Exactly solvable pieces for the SU(4) Heisenberg model on the J₁–J₂ body-centred cubic lattice, J = (1, 3/4)

SU(4) spins, each with four colours, sit on the infinite J₁–J₂ body-centred cubic lattice. Its 3D cell has one site (A), and A(1,0,0) is A shifted by (1,0,0) cells. Each cell's seven bonds form two symmetry classes:
class 1, J₁ = 1: A–A(1,0,0), A–A(0,1,0), A–A(0,0,1), A–A(1,1,1) (first neighbours, making a connected net)
class 2, J₂ = 3/4: A–A(1,1,0), A–A(1,0,1), A–A(0,1,1) (second neighbours, making separate nets)
H = Σ J Pᵢⱼ counts each bond once, and Pᵢⱼ swaps two sites' colours. Bound the ground-state energy per site, e.

Decimal bounds are rounded outwards (lower ones down, upper ones up). Gaps and percentages come from the printed numbers.

Let pₖ be the mean of ⟨P⟩ over class k. The classes have 4 and 3 bonds per site, so e = 4p₁ + (9/4)p₂. An operator inequality on a small piece, averaged over its symmetry copies, constrains p₁ and p₂ in any state. Minimizing e under such constraints gives a lower bound. A piece's sites are numbered as listed. The sum C of all swaps within a set equals Σ (column − row) over the boxes of its Young diagram, which has at most four rows, and subsets' diagrams combine by the Littlewood–Richardson rule. Diagrams are given by row lengths, in the order of the C terms.

Single bonds allow −1 ≤ p₁, p₂ ≤ 1, so e ≥ −25/4, with the optimum p = (−1, −1).

Stars.
(a) On the eight-arm star {A, A(1,0,0), A(−1,0,0), A(0,1,0), A(0,−1,0), A(0,0,1), A(0,0,−1), A(1,1,1), A(−1,−1,−1)}, P₁₂+P₁₃+P₁₄+P₁₅+P₁₆+P₁₇+P₁₈+P₁₉ = C(1…9) − C(2…9) has minimum −3, at [3,3,2,1] [3,3,2] (C = −3, 0), [4,2,2,1] [4,2,2] (C = −1, 2), [4,3,1,1] [4,3,1] (C = 1, 4) and others, and next −2. Its eight bonds of class 1 give 8p₁ ≥ −3, which the last optimum's −8 violates.
(b) On the 14-arm star {A, A(1,0,0), A(−1,0,0), A(0,1,0), A(0,−1,0), A(0,0,1), A(0,0,−1), A(1,1,0), A(−1,−1,0), A(1,0,1), A(−1,0,−1), A(0,1,1), A(0,−1,−1), A(1,1,1), A(−1,−1,−1)}, the sum of the 14 swaps = C(1…15) − C(2…15) has minimum −3, at [5,5,4,1] [5,5,4] (C = 10, 13), [6,4,4,1] [6,4,4] (C = 12, 15), [6,5,3,1] [6,5,3] (C = 14, 17) and others, and next −2. Its eight class-1 and six class-2 bonds give 8p₁ + 6p₂ ≥ −3, which the last optimum's −14 violates.
By (a) and (b), e = (1/8)(8p₁) + (3/8)(8p₁ + 6p₂) ≥ −3/8 − 9/8 = −3/2, now at p = (−3/8, 0).

Simplices gain nothing, as p = (−3/8, 0) still satisfies the one inequality kept for these pieces: 2p₁ + p₂ ≥ −3, from equal weights on the triangle {A, A(1,0,0), A(0,0,−1)}.

Complete multipartite pieces.
(c) On the complete bipartite graph of 2 + 4 sites {A, A(1,1,0), A(1,0,0), A(0,1,0), A(0,0,−1), A(1,1,1)}, P₁₃+P₁₄+P₁₅+P₁₆+P₂₃+P₂₄+P₂₅+P₂₆ = C(1…6) − C(3…6) − C(1,2) has minimum −4, at [2,2,1,1] [2,2] [1,1] (C = −5, 0, −1), [3,1³] [3,1] [1,1] (C = −3, 2, −1), [2,2,1,1] [2,1,1] [2] (C = −5, −2, 1) and others, and next −3. Its eight bonds of class 1 give 8p₁ ≥ −4, which the last optimum's −3 satisfies.
They gain nothing, as p = (−3/8, 0) still satisfies all 9 inequalities kept for these pieces. The others aren't listed here.

Pieces with weighted inner bonds gain nothing, as p = (−3/8, 0) still satisfies all 58 inequalities kept for these pieces, which aren't listed here.

Trial states give upper bounds.
A group of n sites, antisymmetrized in n colours, has P = −1 inside. Between groups of n and m sites with s colours in common, ⟨P⟩ = s/(nm).
Colour {A, A(−1,0,0), A(0,1,1)} with 1,2,3 and {A(0,0,1)} with 4, and repeat by (1,1,2), (1,−1,0) and (0,1,−1). Then p₁ = (2 × (−1) + 8 × 0 + 6 × 1/3)/16 = 0 and p₂ = (−1 + 6 × 0 + 5 × 1/3)/12 = 1/18, so e ≤ 1/8 = 0.125.
Colour {A, A(0,−1,0), A(0,0,1), A(−1,−1,0)} with 1,2,3,4, and repeat by (1,2,1), (1,0,1) and (1,0,−1). Then p₁ = (4 × (−1) + 12 × 1/4)/16 = −1/16 and p₂ = (2 × (−1) + 10 × 1/4)/12 = 1/24, so e ≤ −5/32 = −0.15625.
Random colours have e = 25/16, and the second state gains 55/32 on that.

Each row keeps the pieces above it, except in the last column. Gaps run from the exact fractions above to the −5/32 of the second state, relative to that gain.
pieces added | inequalities kept for these pieces (the strongest for each left side) | e ≥ | gap | e ≥ from these and single bonds
single bonds | 4 | −6.2500 | 355% | −6.2500
stars | 6 | −1.5000 | 78% | −1.5000
simplices | 1 | −1.5000 | 78% | −6.2500
complete multipartite pieces | 9 | −1.5000 | 78% | −2.5625
pieces with weighted inner bonds | 58 | −1.5000 | 78% | −3.1250
The last column also rests on:
  7p₁ + 6p₂ ≥ −5, from equal weights on the complete multipartite graph of 1 + 1 + 6 sites {A, A(1,0,0), A(0,−1,0), A(0,0,−1), A(1,1,0), A(1,0,1), A(0,−1,−1), A(1,1,1)}
  16p₁ + 4p₂ ≥ −10, from weights 3 (3–5, 3–6, 4–5, 4–6) and 1 (1–3, 1–4, 1–5, 1–6, 2–3, 2–4, 2–5, 2–6) on the octahedron {A, A(1,−1,0), A(1,0,0), A(0,−1,0), A(1,0,1), A(0,−1,−1)}
  8p₁ + 12p₂ ≥ −10, from weights 3 (3–5, 3–6, 4–5, 4–6) and 1 (1–3, 1–4, 1–5, 1–6, 2–3, 2–4, 2–5, 2–6) on the octahedron {A, A(1,1,0), A(1,0,0), A(0,1,0), A(0,0,−1), A(1,1,1)}
  for complete multipartite pieces, e = (11/64)(8p₁) + (3/8)(7p₁ + 6p₂) ≥ −11/16 − 15/8 = −41/16
  for pieces with weighted inner bonds, e = (3/16)(16p₁ + 4p₂) + (1/8)(8p₁ + 12p₂) ≥ −15/8 − 5/4 = −25/8
Of the inequalities kept in all rows together, 67 aren't printed above, as no bound in the table needs them.

So −1.5000 ≤ e ≤ −0.1562. The second state leaves slack 5/2 in (a) and 11/4 in (b). Multiplied by 1/8 and 3/8, that is 23% and 77% of the gap of 43/32. With e ≤ −5/32, single bonds and the lettered inequalities force −0.375 ≤ p₁ ≤ 0.524; p₂ ≤ 0.598.

Varying J₂ alone also uses:
  6p₂ ≥ −3, from equal weights on the six-arm star {A, A(1,1,0), A(−1,−1,0), A(1,0,1), A(−1,0,−1), A(0,1,1), A(0,−1,−1)}
The bound is then a broken line:
J₂ | optimal p | e ≥
0 to 1 | (−3/8, 0) | −3/2
1 to 2 | (0, −1/2) | −(3/2)J₂